Weighted clusters for the spin-1/2 Heisenberg model on a five-coordinated tetragonal net, J = (1, 0.3, 0.8)

Spins 1/2 sit on an infinite five-coordinated tetragonal net. Its 3D cell has four sites (A1 to A4), and A2(0,1,1) is A2 shifted by (0,1,1) cells. Each cell's ten bonds form three symmetry classes:
class 1, J₁ = 1: A1–A2, A1–A2(0,1,1), A3–A4, A3–A4(−1,−1,0) (making chains)
class 2, J₂ = 0.3: A1–A2(0,0,1), A1–A2(1,1,1), A3–A4(0,−1,0), A3–A4(0,0,1) (making chains)
class 3, J₃ = 0.8: A1–A4(−1,0,0), A2–A3 (making dimers)
H = Σ J Sᵢ·Sⱼ counts each bond once, with ħ = 1. Bound the ground-state energy per site, e.

Bounds are rounded outwards (lower ones down, upper ones up). Unless stated otherwise, gaps and percentages come from the printed numbers.

Let c₁, c₂, c₃ be the means of ⟨S·S⟩ over each class. Then e = c₁ + 0.3 c₂ + 0.4 c₃. Adding angular momenta shows 2c₁ + c₃ ≥ −5/4 on a three-arm star (A1, A2, A4(−1,0,0), A2(0,1,1)), 2c₁ + 2c₂ ≥ −3/2 on a four-arm star (A1, A2, A2(0,0,1), A2(0,1,1), A2(1,1,1)) and 2c₁ + c₂ + c₃ ≥ −3/2 on a four-arm star (A1, A2, A2(0,0,1), A4(−1,0,0), A2(0,1,1)). Multiplying by 0.3, 0.1 and 0.1 and summing gives e ≥ −0.6750.

Any state bounds e from above. These repeat a unit along the given cell vectors, perhaps with commuting or disjoint gates on top, so that interval arithmetic can evaluate them on the infinite lattice.
optimized unit | repeated by | e ≤
four unentangled spins | (1,0,0) (0,1,0) (0,0,1) | −0.425 + 10⁻⁶
four spins with 10 commuting gates exp(−iθSᶻSᶻ), one a bond, in local axes | (1,0,0) (0,1,0) (0,0,1) | −0.5445
one 16-site cluster | (2,1,2) (1,0,−1) (0,1,0) | −0.5149
one 16-site cluster joined by four 4-site gates | (1,2,1) (1,1,−1) (1,0,1) | −0.5481

For Anderson's cluster bound, spread one cell's total couplings, 4 for c₁, 1.2 for c₂ and 1.6 for c₃, over the matching terms in a cluster, to make an operator W. Averaged over its symmetry copies, ⟨W⟩ = 4e in the ground state, so e ≥ λ/4 for its lowest eigenvalue λ. The weights can be tuned, and other terms added with weights that cancel over equivalent places, since neither changes that average. These are six of 50 clusters tried with tuned weights, each the best trade-off of bound and simplicity in its size range, except V, picked as a weaker contrast:
I, A1 with its five neighbours and one further site: A1, A4(−1,0,0), A2, A2(0,1,1), A2(0,0,1), A2(1,1,1), A3
II, A1 with its five neighbours and three further sites: A1, A4(−1,0,0), A2, A2(0,1,1), A2(0,0,1), A2(1,1,1), A3, A3(−1,0,0), A3(0,1,0)
III, a class-3 bond with its eight neighbours and one further site: A1, A4(−1,0,0), A2, A2(0,1,1), A3(−1,0,0), A3(0,1,0), A3(−1,0,−1), A3(−1,1,0), A2(0,0,1), A2(1,1,1), A3
IV, A1 with its five neighbours and six further sites: A1, A4(−1,0,0), A2, A2(0,1,1), A2(0,0,1), A2(1,1,1), A3(−1,0,0), A3(0,1,0), A3, A3(0,1,1), A3(−1,1,0), A3(−1,0,−1)
V, a class-3 bond with four of its eight neighbours and six further sites: A1, A4(−1,0,0), A2, A3(−1,0,0), A3(0,1,0), A2(0,1,1), A3, A2(−1,0,0), A2(0,1,0), A3(0,1,1), A4(0,0,1), A1(−1,0,−1)
VI, A1 with its five neighbours and ten further sites: A1, A4(−1,0,0), A2, A2(0,1,1), A2(0,0,1), A2(1,1,1), A3(−1,0,0), A3(0,1,0), A3, A3(0,1,1), A3(−1,1,0), A3(−1,0,−1), A1(−1,0,0), A1(0,1,0), A1(0,0,−1), A1(−1,−1,−1)

The table has certified lower bounds on e, with the number of free weights in brackets. The gap is from a row's best bound to the best trial state's energy, relative to that energy's magnitude, 0.5481.
cluster | sites | bonds by class | equal weights | tuned weights | added pair terms | added four-site terms | gap | seconds
I | 7 | 2+2+2 | −0.6707 | −0.6366 (2) | −0.6335 (5) | −0.6334 (15) | 16% | 0.1
II | 9 | 4+2+2 | −0.6965 | −0.6307 (3) | −0.6267 (11) | −0.6266 (56) | 14% | 0.5
III | 11 | 4+4+2 | −0.6796 | −0.6277 (5) | −0.6214 (23) | not run | 13% | 0.6
IV | 12 | 4+4+3 | −0.6763 | −0.6251 (3) | −0.6172 (14) | −0.6171 (107) | 13% | 5
V | 12 | 4+4+5 | −0.7699 | −0.7223 (1) | −0.7136 (2) | none free | 30% | 0.4
VI | 16 | 4+8+3 | −0.6646 | −0.6230 (4) | −0.6015 (23) | not run | 9.7% | 37
On VI, tuned weights close 36% of the gap from −0.6646 and added pair terms 18%. The 11 sites of III beat the 12 of V by 0.0922.

Number the sites of IV from 1 to 12. Each row's terms share its weight evenly.
for | terms | equal weight | mean in a ground state of that W | tuned weight
c₁ | 1–3, 1–4 | 2 | −0.395 | 2.1
c₁ | 2–7, 2–8 | 2 | −0.473 | 1.9
c₂ | 1–5, 1–6 | 0.6 | −0.292 | 0.6
c₂ | 2–11, 2–12 | 0.6 | −0.203 | 0.6
c₃ | 1–2 | 8/15 | −0.154 | 1.4
c₃ | 3–9, 4–10 | 16/15 | −0.552 | 0.2
Equal weights let c₃ be −0.552 on 3–9 but −0.154 on the equivalent 1–2. Tuning gives these two terms the weights 0.10 and 1.4, and both means become −0.314 in a mixture of the tuned W's lowest states. For total Sᶻ = 0, 1, 2, 3, 4, W's lowest levels are −2.5002, −2.5002, −2.4608, −2.3914, −2.2259, and no other sector goes below the least of them. With these rounded weights, interval Cholesky factorization proves W ≥ −2.5002, so e ≥ −0.6251.

That optimum still tells apart operators that the lattice makes equivalent. Added terms equalize the sets (a), (b) and (c) in turn, each the best of up to four tried, using five of the eleven further free weights.
set | added terms | mean just before its turn | weight
(a) | S·S on 1–7, 1–8 | 0.222 | 0.97
(a) | S·S on 1–9, 1–10 | 0.186 | −1.27
(a) | S·S on 2–3, 2–4 | 0.218 | 0.3
(b) | S·S on 3–7, 3–8, 4–7, 4–8 | −0.254 | 0.3
(b) | S·S on 5–9, 5–10, 6–9, 6–10 | −0.357 | −0.3
(c) | S·S on 3–5, 3–6, 4–5, 4–6 | 0.212 | −0.33
(c) | S·S on 7–9, 7–10, 8–9, 8–10 | 0.213 | −0.05
(c) | S·S on 7–11, 7–12, 8–11, 8–12 | 0.229 | 0.38
The six earlier weights are now 2.13, 1.87, 0.53, 0.67, 1.67, −0.07. With this rounding, W ≥ −2.4711, so e ≥ −0.6178, a gain of 0.0073. With unrounded weights, the three steps bring 37%, 45% and 18% of the gain. The table's −0.6172 comes from a separate certificate, with all 14 free weights tuned to seven decimals.

The best lower bound is the table's entry for VI with added pair terms, whose certificate isn't printed. So −0.6015 ≤ e ≤ −0.5481, which is 0.1231 to 0.1765 below the unentangled state's −0.425. Quantum Monte Carlo on 864 sites at temperature 1/40 gives an uncertified −0.5575 ± 0.0001, 82% of the way from the lower bound to the upper.
uncertified mean | optimum of cluster VI | best trial state | difference × coefficient in e
c₁ | −0.4167 | −0.3744 | 0.0423
c₂ | −0.2147 | −0.1682 | 0.0140
c₃ | −0.3009 | −0.3082 | −0.0029
The last column adds up to 0.0534, which is cluster VI's gap.

Retuning cluster IV, without added terms, at other values of J₂ gives these bounds, beside its uncertified means:
J₂ | e ≥ | c₁ | c₂ | c₃
−0.3 | −0.6217 | −0.45 | 0.20 | −0.29
−0.1 | −0.5862 | −0.45 | 0.15 | −0.30
0.1 | −0.5872 | −0.45 | −0.15 | −0.31
0.5 | −0.6754 | −0.41 | −0.28 | −0.31
0.7 | −0.7350 | −0.39 | −0.32 | −0.31
1.1 | −0.8741 | −0.35 | −0.37 | −0.28
Used as a trial state at another J₂, the original ground state has energy e + (c₂)(J₂ − 0.3), which can't be below that row's bound. Since e ≤ −0.5481, J₂ = 1.1 gives c₂ ≥ (−0.8741 + 0.5481)/0.8 ≥ −0.408 and J₂ = −0.1 gives c₂ ≤ (−0.5862 + 0.5481)/(−0.4) ≤ 0.096.